Weighted clusters for the spin-1 bilinear-biquadratic model on a partly bond-decorated hexaboride net, J = (1, 1), b = −2

Spins 1 sit on the infinite hexaboride net with an extra site on each bond of one kind. Its 3D cell has nine sites (A1 to A6, B1 to B3), and B1(1,0,0) is B1 shifted by (1,0,0) cells. Each cell's 18 bonds form two symmetry classes:
class 1, J₁ = 1: A1–A2, A1–A4, A1–A5, A1–A6, A2–A3, A2–A4, A2–A6, A3–A4, A3–A5, A3–A6, A4–A5, A5–A6 (original bonds, making octahedra)
class 2, J₂ = 1: A1–B1(1,0,0), A2–B3(0,0,−1), A3–B1, A4–B2, A5–B3, A6–B2(0,1,0) (making three-site paths)
H = Σ J [Sᵢ·Sⱼ + b (Sᵢ·Sⱼ)²] counts each bond once, with b = −2 and ħ = 1. Bound the ground-state energy per site, e.

Bounds are rounded outwards (lower ones down, upper ones up). Unless stated otherwise, gaps and percentages come from the printed numbers.

Let c₁, c₂ be the means of ⟨S·S⟩ over each class and q₁, q₂ those of ⟨(S·S)²⟩ over each class. Then e = (4/3)c₁ + (2/3)c₂ − (8/3)q₁ − (4/3)q₂. One bond has S·S = −2, −1, 1 at total spin 0, 1, 2, with levels −10, −3, −1. Term by term, e ≥ −2 × 10 = −20.0000.

Any state bounds e from above. These repeat a unit along the given cell vectors, perhaps with commuting or disjoint gates on top, so that interval arithmetic can evaluate them on the infinite lattice.
optimized unit | repeated by | e ≤
nine unentangled spins | (1,0,0) (0,1,0) (0,0,1) | −8.4108
one 10-site and one 8-site cluster | (1,1,0) (1,0,1) (0,1,1) | −9.8858
one 9-site cluster joined by three 3-site gates | (1,0,0) (0,1,0) (0,0,1) | −10.2361

For Anderson's cluster bound, spread one cell's total couplings, 12 for c₁, 6 for c₂, −24 for q₁ and −12 for q₂, over the matching terms in a cluster, to make an operator W. Averaged over its symmetry copies, ⟨W⟩ = 9e in the ground state, so e ≥ λ/9 for its lowest eigenvalue λ. The weights can be tuned, and other terms added with weights that cancel over equivalent places, since neither changes that average. These are six of 33 clusters tried with tuned weights, each the best trade-off of bound and simplicity in its size range, except V, picked as a weaker contrast:
I, a class-1 triangle with one of its six neighbours: A1, A2, A6, B3(0,0,−1)
II, A1 with four of its five neighbours: A1, B1(1,0,0), A2, A4, A6
III, A1 with its five neighbours and one further site: A1, B1(1,0,0), A3(1,0,0), A2, A4, A5, A6
IV, A1 with its five neighbours and two further sites: A1, A2, A4, A5, A6, A3, B1(1,0,0), A3(1,0,0)
V, a class-1 square with four of its six neighbours: A1, A2, A3, A5, B1, B3, B1(1,0,0), B3(0,0,−1)
VI, a class-1 bond with its six neighbours and two further sites: A1, A2, A4, A6, A3, A5, B1(1,0,0), B3(0,0,−1), A3(1,0,0), A5(0,0,−1)

The table has certified lower bounds on e, with the number of free weights in brackets. The gap is from a row's best bound to the best trial state's energy, relative to 4.9028, that state's depth below the infinite-temperature energy −16/3.
cluster | sites | bonds by class | equal weights | tuned weights | added pair terms | added four-site terms | gap | seconds
I | 4 | 3+1 | −13.7490 | −12.0671 (2) | none free | none free | 37% | 0.1
II | 5 | 5+1 | −12.9692 | −11.4664 (4) | −11.4584 (6) | −11.4432 (7) | 25% | 0.2
III | 7 | 8+2 | −11.9657 | −10.9198 (4) | none free | none free | 14% | 0.5
IV | 8 | 12+2 | −11.8414 | −10.9198 (6) | −10.8520 (8) | −10.8376 (14) | 12% | 2
V | 8 | 4+4 | −12.6148 | none free | none free | none free | 49% | 0.1
VI | 10 | 12+4 | −11.7231 | −10.8103 (10) | −10.6691 (20) | not run | 8.8% | 22
On VI, tuned weights close 61% of the gap from −11.7231 and added pair terms 9.5%. The 7 sites of III beat the 8 of V by 1.695.

Number the sites of VI from 1 to 10. Each row's terms share its weight evenly.
for | terms | equal weight | mean in a ground state of that W | tuned weight
c₁ | 1–2 | 1 | −0.484 | 0.2
c₁ | 1–3, 1–4, 2–3, 2–4 | 4 | −0.517 | 6.5
c₁ | 1–6, 2–5 | 2 | −0.501 | 0.4
c₁ | 3–5, 3–6, 4–5, 4–6 | 4 | −0.551 | 5
c₁ | 5–6 | 1 | −0.523 | −0.1
c₂ | 1–7, 2–8 | 3 | −0.549 | 5
c₂ | 7–9, 8–10 | 3 | −1.877 | 1
q₁ | 1–2 | −2 | 2.297 | −9
q₁ | 1–3, 1–4, 2–3, 2–4 | −8 | 2.372 | −11.3
q₁ | 1–6, 2–5 | −4 | 2.363 | −7.7
q₁ | 3–5, 3–6, 4–5, 4–6 | −8 | 2.458 | 3.8
q₁ | 5–6 | −2 | 2.437 | 0.2
q₂ | 1–7, 2–8 | −6 | 1.937 | −9.7
q₂ | 7–9, 8–10 | −6 | 3.795 | −2.3
Equal weights let q₂ be 1.937 on 1–7 but 3.795 on the equivalent 7–9. Tuning gives these two terms the weights −4.9 and −1.2, and both means become 2.829 in a mixture of the tuned W's lowest states. For total Sᶻ = 0, 1, 2, 3, 4, W's lowest levels are −97.3198, −97.3198, −97.1834, −96.1910, −94.7535, and no other sector goes below the least of them. With these rounded weights, interval Cholesky factorization proves W ≥ −97.3198, so e ≥ −10.8134. The table's −10.8103 comes from a separate certificate, with the weights tuned to seven decimals.

That optimum still tells apart operators that the lattice makes equivalent. Added terms equalize the sets (a), (b) and (c) in turn, each the best of up to four tried, using five of the ten further free weights.
set | added terms | mean just before its turn | weight
(a) | (S·S)² on 1–10, 2–9 | 1.613 | −3.79
(a) | (S·S)² on 3–9, 3–10, 4–9, 4–10 | 2.120 | 2.73
(a) | (S·S)² on 5–10, 6–9 | 2.195 | 1.06
(b) | S·S on 1–10, 2–9 | −0.309 | −0.72
(b) | S·S on 3–9, 3–10, 4–9, 4–10 | −0.204 | 1.12
(b) | S·S on 5–10, 6–9 | −0.346 | −0.4
(c) | S·S on 1–5, 2–6 | 0.318 | −0.36
(c) | S·S on 3–4 | 0.485 | 0.36
The 14 earlier weights are now −0.66, 8.34, 1.21, 3.22, −0.11, 5.55, 0.45, −9.3, −10.17, −7.27, 2.56, 0.18, −9.57, −2.43. With this rounding, W ≥ −96.2281, so e ≥ −10.6921, a gain of 0.1213. With unrounded weights, the three steps bring 90%, 7% and 3% of the gain. The table's −10.6691 comes from a separate certificate, with all 20 free weights tuned to seven decimals.

The best lower bound is the table's entry for VI with added pair terms, whose certificate isn't printed. So −10.6691 ≤ e ≤ −10.2361, which is 1.8253 to 2.2583 below the unentangled state's −8.4108. Diagonalizing 9 sites with periods (1,0,0) (0,1,0) (0,0,1) gives an uncertified −10.6127.
uncertified mean | optimum of cluster VI | best trial state | difference × coefficient in e
c₁ | −0.4449 | −0.3844 | 0.0807
c₂ | −1.1228 | −0.8716 | 0.1675
q₁ | 2.1066 | 2.1263 | −0.0525
q₂ | 2.7823 | 2.6043 | 0.2373
The last column adds up to 0.4330, which is cluster VI's gap.

Retuning cluster III, without added terms, at other values of b gives these bounds, beside its uncertified means:
b | e ≥ | c₁ | c₂ | q₁ | q₂
−3.5 | −18.0955 | −0.42 | −1.08 | 2.18 | 2.85
−3 | −15.6948 | −0.43 | −1.10 | 2.17 | 2.86
−2.5 | −13.3016 | −0.45 | −1.14 | 2.15 | 2.87
−1.5 | −8.5523 | −0.49 | −1.24 | 2.10 | 2.88
−1 | −6.2113 | −0.52 | −1.31 | 2.05 | 2.87
0 | −1.8357 | −0.65 | −1.45 | 1.63 | 2.59
Used as a trial state at another b, the original ground state has energy e + ((4/3)q₁ + (2/3)q₂)(b + 2), which can't be below that row's bound. Since e ≤ −10.2361, b = 0 gives (4/3)q₁ + (2/3)q₂ ≥ (−1.8357 + 10.2361)/2 ≥ 4.200 and b = −3.5 gives (4/3)q₁ + (2/3)q₂ ≤ (−18.0955 + 10.2361)/(−1.5) ≤ 5.240.